A ring of 17 squares around 1/10 of a flux quantum

A B C D ·
E ○ F G ·
H ○ ○ I J
K L ○ M ·
N O P Q ·

A flux f = 1/10 threads the hole ○, and the lettered unit squares are field-free, with Neumann walls. Bound the lowest eigenvalue λ₁ of the continuum magnetic Laplacian.

Bounds, including those on the difference between two levels, are rounded outwards (lower ones down, upper ones up). Gaps and that difference come from the printed bounds.

For an upper bound, let ψ have constant modulus, and let its phase change only across the strips from the hole to the outside: B, E, H, M and P of length 1; CF, FG, IJ, KL and LO of length 2. They cross at right angles in F and L, and add like resistors, to Σ1/length = 15/2, so λ₁ ≤ (π/5)²/(17×15/2) ≤ 0.00310.

From below, split ψ into its means on the squares and a remainder, which costs at least π². That gives 1/λ₁ ≤ 1/a + 1/π², where a is the lowest level of the squares' graph Laplacian, with the phase π/5 on OP. Less 0.00193, that matrix has these Gaussian pivots:

square | neighbours | diagonal | pivot
A | B E | 1.99807 | 1.998
B | A C | 1.99807 | 1.498
C | B D F | 2.99807 | 2.330
D | C G | 1.99807 | 1.569
E | A H | 1.99807 | 1.269
F | C G | 1.99807 | 1.425
G | D F I | 2.99807 | 1.193
H | E K | 1.99807 | 1.162
I | G J M | 2.99807 | 2.135
J | I | 0.99807 | 0.530
K | H L N | 2.99807 | 2.118
L | K O | 1.99807 | 1.526
M | I Q | 1.99807 | 1.105
N | K O | 1.99807 | 1.374
O | L N P | 2.99807 | 1.088
P | O Q | 1.99807 | 1.079
Q | M P | 1.99807 | 6.4×10⁻⁵

All 17 are positive, so a > 0.00193 and λ₁ ≥ 0.00192. On Crouzeix–Raviart triangles of diameter h:

h | edges | Liu's bound | linear Ritz | gap/Ritz | time
1 | 117 | 0.00211 | 0.00262 | 19% | 30 ms
1/2 | 438 | 0.00223 | 0.00244 | 8.6% | 40 ms
1/4 | 1692 | 0.002287 | 0.002368 | 3.4% | 90 ms
1/8 | 6648 | 0.002310 | 0.002342 | 1.4% | 0.5 s

Given Liu's bound on a higher level, Lehmann–Goerisch with quartic elements encloses two.

f | graph bound | given | λ₁ | λ₂ | strips' bound
1/10 | 0.00192 | λ₃ ≥ 0.31 | 0.002325 to 0.002326 | 0.1671 to 0.1672 | 2π²/6375 ≤ 0.00310
1/5 | 0.00770 | λ₃ ≥ 0.348 | 0.009281 to 0.009283 | 0.1395 to 0.1396 | 8π²/6375 ≤ 0.0124
3/10 | 0.0171 | λ₃ ≥ 0.394 | 0.02079 to 0.02080 | 0.1098 to 0.1099 | 6π²/2125 ≤ 0.0279
2/5 | 0.0303 | λ₃ ≥ 0.442 | 0.03668 to 0.03669 | 0.08220 to 0.08222 | 32π²/6375 ≤ 0.0496
9/20 | 0.0380 | λ₃ ≥ 0.463 | 0.04599 to 0.04600 | 0.06989 to 0.06990 | 27π²/4250 ≤ 0.0628
1/2 | 0.0444 | λ₃ ≥ 0.472 | 0.05333 to 0.05335 | 0.06154 to 0.06155 | 2π²/255 ≤ 0.0775

At f = 1/2 they avoid crossing by 0.00819 to 0.00822, and the lower quartic state has these probabilities, in percent and uncertified:

 2.7  5.3  8.6 10.2    ·
 0.9    ○  9.8 10.7    ·
 0.1    ○    ○ 10.8 11.6
 1.0  1.8    ○  9.3    ·
 1.8  2.8  5.1  7.5    ·